How small can Np⁴⁺ be?

The neptunium ion Np⁴⁺ has 89 electrons and a fixed nucleus, with H = Σᵢ(−½∇ᵢ² − 93/rᵢ) + W (continuum, nonrelativistic, atomic units), where W sums 1/rᵢⱼ over 3916 pairs. What do bounds on energies prove about ⟨Σrᵢ⟩, ⟨Σrᵢ²⟩ and ⟨Σ1/rᵢ²⟩ in an exact ground state, of energy E?

Bounds are rounded outwards (lower ones down, upper ones up), as are the two percentages that pin ⟨Σ1/rᵢ²⟩. The gap and percentages come from the printed numbers.

The Hartree–Fock determinant [Rn] 5f³ ⁴I° gives E ≤ −26328. So for an observable A and any number t, a lower bound L on H + tA gives, in the ground state, t⟨A⟩ ≥ L − E ≥ L + 26328. Smearing the 89 electrons to Gaussians of width s lowers their repulsion, and their difference from a screening charge (charges q shaped like exp(−r²/a²)) has a positive Coulomb energy. Dropping that square gives Onsager's inequality W ≥ Σᵢu(rᵢ) − D, with u(r) = maxₛ[Σq erf(r/√(a² + s²))/r − 1/(√(2π)s)] and D = ΣΣqq′/√(π(a² + a′²)). That leaves independent electrons, whose lowest levels we add up. At t = 0, (q, a) = (3.9, 0.023), (15.2, 0.085), (37.7, 0.26), (31.1, 0.84) gives D ≤ 10046.67 (the unrounded sum of self-energies near 264, 1084, 2181, 459 and cross terms near 760, 636, 163, 2364, 632, 1505). At a few radii, with one term for each Gaussian and the smeared electron's self-energy last, adding the terms as rounded:

r | best s | u(r) | screened charge 93 − ru
0.01 | 0.012 | 162 + 199 + 163 + 42 − 33 = 533 | 87.7
0.03 | 0.016 | 113 + 191 + 163 + 42 − 25 = 484 | 78.5
0.1 | 0.035 | 39.0 + 133.2 + 154.6 + 41.5 − 11.4 = 356.9 | 57.3
0.3 | 0.083 | 13.0 + 50.6 + 110.6 + 39.9 − 4.8 = 209.3 | 30.2
1 | 0.30 | 3.90 + 15.20 + 37.69 + 27.59 − 1.33 = 83.05 | 10.0
3 | 1.2 | 1.30 + 5.06 + 12.56 + 10.33 − 0.33 = 28.92 | 6.2

Lower bounds on the filled levels of −½∇² − 93/r + u are 1s² −3807.37, 2s² −668.42, 2p⁶ −648.77, 3s² −172.18, 3p⁶ −162.14, 3d¹⁰ −142.95, 4s² −45.95, 4p⁶ −41.21, 4d¹⁰ −32.26, 4f¹⁴ −19.76, 5s² −11.84, 5p⁶ −9.93, 5d¹⁰ −6.54, 6s² −3.29, 6p⁶ −2.73, 5f³ −2.56, so E ≥ −16708.60 − 10046.67 ≥ −26756. That gap, 428 or 1.6% of the upper bound's size, gets divided by t, so t can't be small, while a large t distorts the atom.

The virial theorem puts the kinetic energy at T ≤ 26756. Hardy's inequality gives ⟨Σ1/rᵢ²⟩ ≤ 8T ≤ 214048. Filling oscillator shells, 2 × 1.5 + 6 × 2.5 + 12 × 3.5 + 20 × 4.5 + 30 × 5.5 + 19 × 6.5 = 438.5, gives ⟨Σrᵢ²⟩ ≥ 438.5²/2T ≥ 3.5. Filling hydrogenic ones gives ⟨Σ1/rᵢ⟩ ≤ 2√((2/2 + 8/8 + 18/18 + 32/32 + 29/50)T) ≤ 701, so ⟨Σrᵢ⟩ ≥ 89²/701 ≥ 11.2. Adding tA to the one-electron potential, and refitting the screening, gives, around the best t:

A | t | L | ⟨A⟩
Σ1/rᵢ² | −0.02 | −27767 | ≤ 71950
Σ1/rᵢ² | −0.05 | −29739 | ≤ 68220
Σ1/rᵢ² | −0.1 | −36192 | ≤ 98640
Σ1/rᵢ² | 0.03 | −25521 | ≥ 26900
Σ1/rᵢ² | 0.07 | −24218 | ≥ 30142
Σ1/rᵢ² | 0.15 | −22295 | ≥ 26886
Σrᵢ | 50 | −25032 | ≥ 25.9
Σrᵢ | 100 | −23548 | ≥ 27.8
Σrᵢ | 200 | −20871 | ≥ 27.2
Σrᵢ² | 50 | −25783 | ≥ 10.9
Σrᵢ² | 100 | −25084 | ≥ 12.4
Σrᵢ² | 200 | −23945 | ≥ 11.9

With the term 100r², (q, a) = (2.4, 0.018), (9.1, 0.058), (25.4, 0.16), (52.1, 0.41) gives D ≤ 12341.20 and, per electron, the lower bounds 1s² −3763.47, 2s² −626.66, 2p⁶ −606.70, 3s² −133.50, 3p⁶ −123.29, 3d¹⁰ −103.61, 4s² −7.13, 4p⁶ −2.39, 4d¹⁰ 6.55, 4f¹⁴ 18.69, 5s² 41.90, 5p⁶ 44.29, 5d¹⁰ 48.55, 5f¹¹ 53.38, so H + tA ≥ −12742.52 − 12341.20 ≥ −25084. Hence ⟨Σrᵢ²⟩ ≥ (−25084 + 26328)/100 ≥ 12.4. Compared with t = 0, this filling has 8 more in 5f, with 2 fewer in 6s and 6 fewer in 6p.

With the term 100r, (q, a) = (2.4, 0.018), (10, 0.06), (27.5, 0.17), (48.8, 0.42) gives D ≤ 12372.85 and, per electron, the lower bounds 1s² −3759.58, 2s² −618.26, 2p⁶ −599.12, 3s² −119.01, 3p⁶ −109.33, 3d¹⁰ −90.82, 4s² 13.74, 4p⁶ 18.34, 4d¹⁰ 26.97, 4f¹⁴ 38.53, 5s² 63.07, 5p⁶ 65.36, 5d¹⁰ 69.48, 5f¹¹ 74.37, so H + tA ≥ −11174.79 − 12372.85 ≥ −23548. Hence ⟨Σrᵢ⟩ ≥ (−23548 + 26328)/100 ≥ 27.8.

The term −0.05/r² lowers the effective l of s states to √(¼ − 0.1) − ½ = −0.11. Then (q, a) = (3.5, 0.019), (14.9, 0.079), (37.6, 0.25), (31.9, 0.82) gives D ≤ 10240.51 and, per electron, the lower bounds 1s² −4949.05, 2s² −782.63, 2p⁶ −675.38, 3s² −197.18, 3p⁶ −167.18, 3d¹⁰ −144.41, 4s² −52.50, 4p⁶ −42.35, 4d¹⁰ −32.42, 4f¹⁴ −19.52, 5s² −13.55, 5p⁶ −10.14, 5d¹⁰ −6.49, 6s² −3.62, 6p⁶ −2.77, 5f³ −2.47, so H + tA ≥ −19497.87 − 10240.51 ≥ −29739. Hence ⟨Σ1/rᵢ²⟩ ≤ (−29739 + 26328)/(−0.05) ≤ 68220.

For comparison, per electron in the determinant's (not canonical) orbitals:

subshell | ⟨1/r²⟩ | ⟨r⟩ | ⟨r²⟩
1s | 17126 | 0.0163 | 0.000353
2s | 1944 | 0.0680 | 0.00541
2p | 650 | 0.0573 | 0.00397
3s | 457 | 0.169 | 0.0325
3p | 153 | 0.160 | 0.0296
3d | 89.8 | 0.139 | 0.0224
4s | 125 | 0.360 | 0.145
4p | 41.7 | 0.359 | 0.146
4d | 23.4 | 0.355 | 0.144
4f | 14.4 | 0.341 | 0.135
5s | 32.3 | 0.740 | 0.611
5p | 10.5 | 0.771 | 0.665
5d | 5.22 | 0.856 | 0.830
5f | 2.10 | 1.15 | 1.55
6s | 6.37 | 1.62 | 2.92
6p | 1.98 | 1.78 | 3.51
sum over all 89 | 45917 | 46.4 | 50.1

So ⟨Σ1/rᵢ²⟩, of which 1s supplies 75%, is pinned between 65% and 149% of the determinant's value. The bound on ⟨Σrᵢ⟩ reaches 60% (from T alone, 24%), and that on ⟨Σrᵢ²⟩, of which 6p supplies 42%, reaches 25% (from T alone, 7.0%). Neither gets an upper bound, since for t < 0 the energy is unbounded below.